Kerr modes with pair hopping on a square

The a are boson annihilation operators, with no limit on the numbers n = a†a. Enclose the lowest eigenvalue E₀ of
  (a) H = a₁†a₁ + a₂†a₂ + a₃†a₃ + a₄†a₄ + 5a₁†²a₁² + 5a₂†²a₂² + 5a₃†²a₃² + 5a₄†²a₄² − (6a₁² + 6a₂² + 6a₃² + 6a₄² + a₂†²a₁² + a₄†²a₁² + a₃†²a₂² + a₄†²a₃² + h.c.)
  (b) H = a₁†a₁ + a₂†a₂ + a₃†a₃ + a₄†a₄ + 6a₁†²a₁² + 6a₂†²a₂² + 6a₃†²a₃² + 6a₄†²a₄² − (12a₁² + 12a₂² + 12a₃² + 12a₄² + 2a₂†²a₁² + 2a₄†²a₁² + 2a₃†²a₂² + 2a₄†²a₃² + h.c.)
  (c) H = −2a₃†a₃ + 2a₄†a₄ + 5a₁†²a₁² + 6a₂†²a₂² + 6a₃†²a₃² + 6a₄†²a₄² − (2a₁² + 2a₂² + 6a₃² + 6a₄² + a₂†²a₁² + 2a₄†²a₁² + 2a₃†²a₂² + a₄†²a₃² + h.c.)
  (d) H = −2a₁†a₁ − 8a₂†a₂ − 2a₃†a₃ − 8a₄†a₄ + 6a₁†²a₁² + 5a₂†²a₂² + 6a₃†²a₃² + 6a₄†²a₄² − (12a₁² + 3a₂² + 12a₃² + 2a₄² + 2a₂†²a₁² + a₄†²a₁² + 2a₃†²a₂² + a₄†²a₃² + h.c.)

Bounds are rounded outwards (lower ones down, upper ones up). Percentages come from the rounded numbers as printed.

(a) With |A|² = A†A, put each term that changes the n's into a square:
  |a₁² − a₂²|² = a₁†²a₁² + a₂†²a₂² − (a₂†²a₁² + h.c.)
  |a₁² − a₄²|² = a₁†²a₁² + a₄†²a₄² − (a₄†²a₁² + h.c.)
  |a₂² − a₃²|² = a₂†²a₂² + a₃†²a₃² − (a₃†²a₂² + h.c.)
  |a₃² − a₄²|² = a₃†²a₃² + a₄†²a₄² − (a₄†²a₃² + h.c.)
  3|−2 + a₁²|² = 12 + 3a₁†²a₁² − (6a₁² + h.c.)
  3|−2 + a₂²|² = 12 + 3a₂†²a₂² − (6a₂² + h.c.)
  3|−2 + a₃²|² = 12 + 3a₃†²a₃² − (6a₃² + h.c.)
  3|−2 + a₄²|² = 12 + 3a₄†²a₄² − (6a₄² + h.c.)
Since a†²a² = n(n − 1), what is left is −48 and a function of each whole number n:
  n₁ ≥ 0, at n₁ = 0
  n₂ ≥ 0, at n₂ = 0
  n₃ ≥ 0, at n₃ = 0
  n₄ ≥ 0, at n₄ = 0
The squares are nonnegative, so adding all this gives E₀ ≥ −48.

For an upper bound, take coherent states with α = (1.4, 1.4, 1.4, 1.4), which replace each a and a† by its α. Then ⟨H⟩ = 1.96 + 1.96 + 1.96 + 1.96 + 5·3.8416 + 5·3.8416 + 5·3.8416 + 5·3.8416 − 12·1.96 − 12·1.96 − 12·1.96 − 12·1.96 − 2·3.8416 − 2·3.8416 − 2·3.8416 − 2·3.8416 = −40.1408.

Hence −48 ≤ E₀ ≤ −40.1408, a gap of 20% of the trial energy's depth below the vacuum (at 0).

(b) Take
  2|a₁² − a₂²|² = 2a₁†²a₁² + 2a₂†²a₂² − (2a₂†²a₁² + h.c.)
  2|a₁² − a₄²|² = 2a₁†²a₁² + 2a₄†²a₄² − (2a₄†²a₁² + h.c.)
  2|a₂² − a₃²|² = 2a₂†²a₂² + 2a₃†²a₃² − (2a₃†²a₂² + h.c.)
  2|a₃² − a₄²|² = 2a₃†²a₃² + 2a₄†²a₄² − (2a₄†²a₃² + h.c.)
  2|−6 + a₁²|² = 72 + 2a₁†²a₁² − (12a₁² + h.c.)
  2|−6 + a₂²|² = 72 + 2a₂†²a₂² − (12a₂² + h.c.)
  2|−6 + a₃²|² = 72 + 2a₃†²a₃² − (12a₃² + h.c.)
  2|−6 + a₄²|² = 72 + 2a₄†²a₄² − (12a₄² + h.c.)
What is left is −288 and
  n₁ ≥ 0, at n₁ = 0
  n₂ ≥ 0, at n₂ = 0
  n₃ ≥ 0, at n₃ = 0
  n₄ ≥ 0, at n₄ = 0
So E₀ ≥ −288.

For an upper bound, take coherent states with α = (2.5, 2.5, 2.5, 2.5). Then ⟨H⟩ = 6.25 + 6.25 + 6.25 + 6.25 + 6·39.0625 + 6·39.0625 + 6·39.0625 + 6·39.0625 − 24·6.25 − 24·6.25 − 24·6.25 − 24·6.25 − 4·39.0625 − 4·39.0625 − 4·39.0625 − 4·39.0625 = −262.5.

Hence −288 ≤ E₀ ≤ −262.5, a gap of 9.7% of the trial energy's depth below the vacuum (at 0).

(c) Take
  (1/12)|3a₁² − 4a₂²|² = (3/4)a₁†²a₁² + (4/3)a₂†²a₂² − (a₂†²a₁² + h.c.)
  (1/6)|4a₁² − 3a₄²|² = (8/3)a₁†²a₁² + (3/2)a₄†²a₄² − (2a₄†²a₁² + h.c.)
  (1/3)|3a₂² − 2a₃²|² = 3a₂†²a₂² + (4/3)a₃†²a₃² − (2a₃†²a₂² + h.c.)
  |a₃² − a₄²|² = a₃†²a₃² + a₄†²a₄² − (a₄†²a₃² + h.c.)
  (1/6)|−4 + 3a₁²|² = 8/3 + (3/2)a₁†²a₁² − (2a₁² + h.c.)
  (1/10)|−5 + 4a₂²|² = 5/2 + (8/5)a₂†²a₂² − (2a₂² + h.c.)
  3|−2 + a₃²|² = 12 + 3a₃†²a₃² − (6a₃² + h.c.)
  (3/14)|−7 + 4a₄²|² = 21/2 + (24/7)a₄†²a₄² − (6a₄² + h.c.)
What is left is −83/3 and
  (1/12)n₁(n₁ − 1) ≥ 0, at n₁ = 0
  (1/15)n₂(n₂ − 1) ≥ 0, at n₂ = 0
  (2/3)n₃(n₃ − 1) − 2n₃ ≥ −8/3, at n₃ = 2
  (1/14)n₄(n₄ − 1) + 2n₄ ≥ 0, at n₄ = 0
So E₀ ≥ −91/3 ≥ −30.3334.

For an upper bound, take coherent states with α = (1.2, 1, 1.4, 1.2). Then ⟨H⟩ = −2·1.96 + 2·1.44 + 5·2.0736 + 6 + 6·3.8416 + 6·2.0736 − 4·1.44 − 4 − 12·1.96 − 12·1.44 − 2·1.44 − 4·2.0736 − 4·1.96 − 2·2.8224 = −24.4.

Hence −30.3334 ≤ E₀ ≤ −24.4, a gap of 24% of the trial energy's depth below the vacuum (at 0).

(d) Take
  2|a₁² − a₂²|² = 2a₁†²a₁² + 2a₂†²a₂² − (2a₂†²a₁² + h.c.)
  (1/6)|2a₁² − 3a₄²|² = (2/3)a₁†²a₁² + (3/2)a₄†²a₄² − (a₄†²a₁² + h.c.)
  2|a₂² − a₃²|² = 2a₂†²a₂² + 2a₃†²a₃² − (2a₃†²a₂² + h.c.)
  (1/6)|2a₃² − 3a₄²|² = (2/3)a₃†²a₃² + (3/2)a₄†²a₄² − (a₄†²a₃² + h.c.)
  3|−4 + a₁²|² = 48 + 3a₁†²a₁² − (12a₁² + h.c.)
  (3/7)|−7 + a₂²|² = 21 + (3/7)a₂†²a₂² − (3a₂² + h.c.)
  3|−4 + a₃²|² = 48 + 3a₃†²a₃² − (12a₃² + h.c.)
  |−2 + a₄²|² = 4 + a₄†²a₄² − (2a₄² + h.c.)
What is left is −121 and
  (1/3)n₁(n₁ − 1) − 2n₁ ≥ −4, at n₁ = 3
  (4/7)n₂(n₂ − 1) − 8n₂ ≥ −32, at n₂ = 7
  (1/3)n₃(n₃ − 1) − 2n₃ ≥ −4, at n₃ = 3
  2n₄(n₄ − 1) − 8n₄ ≥ −12, at n₄ = 2
So E₀ ≥ −173.

For an upper bound, take coherent states with α = (2, 2, 2, 1.5). Then ⟨H⟩ = −2·4 − 8·4 − 2·4 − 8·2.25 + 6·16 + 5·16 + 6·16 + 6·5.0625 − 24·4 − 6·4 − 24·4 − 4·2.25 − 4·16 − 2·9 − 4·16 − 2·9 = −152.625.

Hence −173 ≤ E₀ ≤ −152.625, a gap of 13% of the trial energy's depth below the vacuum (at 0).